Choosing moments to bound the energy of a seven-site cluster with eight bonds in the attractive Hubbard model

The seven sites have one orbital each, and the eight bonds are 1–2–3–4–5, 1–3, 1–7, 2–5 and 2–6. The Hamiltonian is H = −t Σ hᵢⱼ + U Σ nᵢ↑nᵢ↓, where hᵢⱼ = Σσ (c†ᵢσ cⱼσ + h.c.) hops along a bond. Here t = −1 and U = −6, so energies are in units of |t|.

E₀ is the lowest energy of this finite lattice model with four electrons. Which of 10 families of constraints raise a lower bound on it most?

Bounds are rounded outwards (lower ones down, upper ones up). Unless stated otherwise, gaps and percentages come from the printed numbers.

The one-electron levels are −2.145, −1.618, −0.524, 0, 0.618, 1 and 2.669, so four free electrons close a shell below a gap of 1.094, at a total of −7.53. With the interaction, the best determinant found gives E₀ ≤ −13.8294, and a Lanczos vector of spin 0 over 441 determinants gives E₀ ≤ −14.6996. Their difference, 0.8702, serves as the correlation energy.

A ground state makes the matrix ⟨A†B⟩ positive semidefinite for A, B in any list of operators, and has ⟨A†(Σnᵢ − 4)⟩ = 0, so the least ⟨H⟩ under these conditions is a lower bound. The first list has 1, cᵢσ, nᵢ, nᵢ↑nᵢ↓, cᵢ↑cᵢ↓, the spins Sᵢ and their adjoints. Averaging over spin rotations leaves 161 unknown moments, and the bound is −19.5263, which up to rounding is the free value plus U for two pairs. No state has the optimal moments found. They make site 1 empty, single and double with probabilities p₀ = 0.516, p₁ = 0.000 and p₂ = 0.484, for which Cauchy–Schwarz limits √(⟨h₁₂⟩² + ⟨h₁₃⟩² + ⟨h₁₇⟩²) to √(8p₁)(√p₀ + √p₂) = 0.00, yet they have √(0.959² + 1.003² + 1.189²) = 1.83.

At site 1 the equations of motion are
  [c₁↑, H] = c₂↑ + c₃↑ + c₇↑ − 6n₁↓c₁↑,
  [n₁↓c₁↑, H] = −6n₁↓c₁↑ + (n₁↓c₂↑ − S⁻₁c₂↓ + c†₂↓c₁↑c₁↓) + (n₁↓c₃↑ − S⁻₁c₃↓ + c†₃↓c₁↑c₁↓) + (n₁↓c₇↑ − S⁻₁c₇↓ + c†₇↓c₁↑c₁↓).
They suggest some of these 10 candidates, each taken together with adjoints, spin-rotated images and i ↔ j:
- Hubbard operators: nᵢ↓cᵢ↑ on the 7 sites
- bond hops: c†ᵢσ cⱼσ′ on the 8 bonds
- spin-dressed electrons: Sᶻᵢcⱼ↑ + S⁻ᵢcⱼ↓ on the 8 bonds
- pair-dressed holes: c†ⱼ↓cᵢ↑cᵢ↓ on the 8 bonds
- spin-3/2 operators: S⁺ᵢcⱼ↓ on the 8 bonds
- exchange operators: Sᵢ·Sⱼ on the 8 bonds
- distant charge dressings: nᵢcₖ↑ on the 9 pairs i, k two bonds apart
- distant pair dressings: c†ₖ↓cᵢ↑cᵢ↓ on the 9 pairs i, k two bonds apart
- two-site density matrices: ρ ⪰ 0 on the 8 bonds
- three-site density matrices: ρ ⪰ 0 on the 12 connected triples

Each round tries every candidate left. The table gives the share of the remaining gap that it closes, and the best is kept. A row ends when its family is kept. We stop after six rounds. Figures for sets whose bounds aren't printed use unrounded values.

candidate | round 1 | round 2 | round 3 | round 4 | round 5 | round 6
Hubbard operators | 90% | 29% | 9% | 27%
bond hops | 83% | 64%
spin-dressed electrons | 61% | 3% | 0% | 11% | 25%
pair-dressed holes | 0% | 14% | 12%
spin-3/2 operators | 0% | 41% | 4% | 3% | 1% | 0.3%
exchange operators | 0% | 24% | 3% | 1% | 0.3% | 0%
distant charge dressings | 0% | 0% | 0% | 3% | 13% | 15%
distant pair dressings | 0% | <0.1% | 0% | 6% | 12% | 17%
two-site density matrices | 59% | 0% | 0% | 0% | 0% | 0%
three-site density matrices | 91%

round | added | moments | largest block | seconds for the kept set | E₀ ≥ | gap/correlation energy
1 | three-site density matrices | 1028 | 14 | 1.3 | −15.1162 | 48%
2 | bond hops | 1127 | 30 | 1.1 | −14.8516 | 17%
3 | pair-dressed holes | 1213 | 30 | 1.4 | −14.8328 | 15%
4 | Hubbard operators | 1255 | 30 | 2.7 | −14.7974 | 11%
5 | spin-dressed electrons | 1479 | 46 | 3.1 | −14.7728 | 8.4%
6 | distant pair dressings | 2002 | 64 | 5.0 | −14.7607 | 7.0%

The spin-3/2 operators work together with the three-site density matrices: they raise the bound by under 0.001 in round 1, but by 0.170 in round 2. Once the three-site density matrices are in, the gain from Hubbard operators falls from 4.347 to 0.121. Leaving one family out of the final set multiplies its gap by 2.3 (three-site density matrices), 1.03 (bond hops), 1.92 (pair-dressed holes), 1.83 (Hubbard operators), 1.41 (spin-dressed electrons) and 1.20 (distant pair dressings).

Here are some uncertified moments of the optima found, beside the trial state's.

moment | round 1 | round 2 | round 6 | trial state
⟨n₁⟩ | 0.850 | 0.986 | 1.079 | 1.132
⟨n₂⟩ | 1.096 | 1.065 | 1.064 | 1.098
⟨n₃⟩ | 0.776 | 0.833 | 0.845 | 0.866
⟨n₄⟩ | 0.458 | 0.441 | 0.388 | 0.340
⟨n₅⟩ | 0.418 | 0.375 | 0.336 | 0.304
⟨n₁↑n₁↓⟩ | 0.361 | 0.418 | 0.463 | 0.486
⟨n₂↑n₂↓⟩ | 0.470 | 0.443 | 0.443 | 0.457
⟨n₃↑n₃↓⟩ | 0.317 | 0.340 | 0.347 | 0.353
⟨n₄↑n₄↓⟩ | 0.175 | 0.171 | 0.151 | 0.129
⟨n₅↑n₅↓⟩ | 0.152 | 0.137 | 0.123 | 0.109
⟨h₁₂⟩ | −0.661 | −0.724 | −0.742 | −0.749
⟨h₁₃⟩ | −0.677 | −0.755 | −0.781 | −0.810
⟨h₁₇⟩ | −0.612 | −0.565 | −0.585 | −0.584
⟨h₂₃⟩ | −0.677 | −0.620 | −0.595 | −0.614
⟨h₂₅⟩ | −0.856 | −0.768 | −0.713 | −0.710
⟨S₁·S₂⟩ | −0.036 | −0.033 | −0.037 | −0.038
⟨S₁·S₃⟩ | −0.038 | −0.038 | −0.041 | −0.043
⟨S₁·S₇⟩ | −0.042 | −0.029 | −0.030 | −0.029
⟨S₂·S₃⟩ | −0.036 | −0.025 | −0.029 | −0.031

The mean occupations per one-electron orbital, each rounded on its own, are:

level | round 1 | round 2 | round 6 | trial state
−2.145 | 1.682 | 1.602 | 1.512 | 1.498
−1.618 | 1.266 | 1.419 | 1.463 | 1.488
−0.524 | 0.394 | 0.246 | 0.255 | 0.230
0.000 | 0.306 | 0.241 | 0.251 | 0.245
0.618 | 0.145 | 0.172 | 0.176 | 0.179
1.000 | 0.136 | 0.168 | 0.177 | 0.185
2.669 | 0.070 | 0.151 | 0.168 | 0.176

With the multipliers checked in interval arithmetic, the families kept give −14.7607 ≤ E₀ ≤ −14.6996. For other values of U, here is the bracket with the first list and Hubbard operators, and the share of it that one more family closes.

U | −8 | −2 | 1 | 2 | 4 | 8 | 16
E₀ ≤ | −18.093 | −9.246 | −6.923 | −6.463 | −5.857 | −5.291 | −4.918
E₀ ≥ | −18.587 | −9.408 | −6.979 | −6.659 | −6.359 | −6.168 | −6.059
bond hops | 3% | 6% | 20% | 34% | 38% | 38% | 35%
spin-dressed electrons | 23% | 54% | 75% | 76% | 76% | 75% | 74%
pair-dressed holes | 22% | 26% | 36% | 36% | 29% | 16% | 7%
spin-3/2 operators | 0% | 0% | 0% | 0% | 0% | 0% | 0%
exchange operators | 0% | 0% | 0% | 0% | 0% | 0% | 0%
distant charge dressings | 8% | 14% | 23% | 19% | 12% | 8% | 6%
distant pair dressings | 5% | 14% | 19% | 15% | 8% | 3% | 1%
two-site density matrices | 3% | 17% | 28% | 26% | 23% | 18% | 14%
three-site density matrices | 41% | 42% | 63% | 65% | 68% | 68% | 66%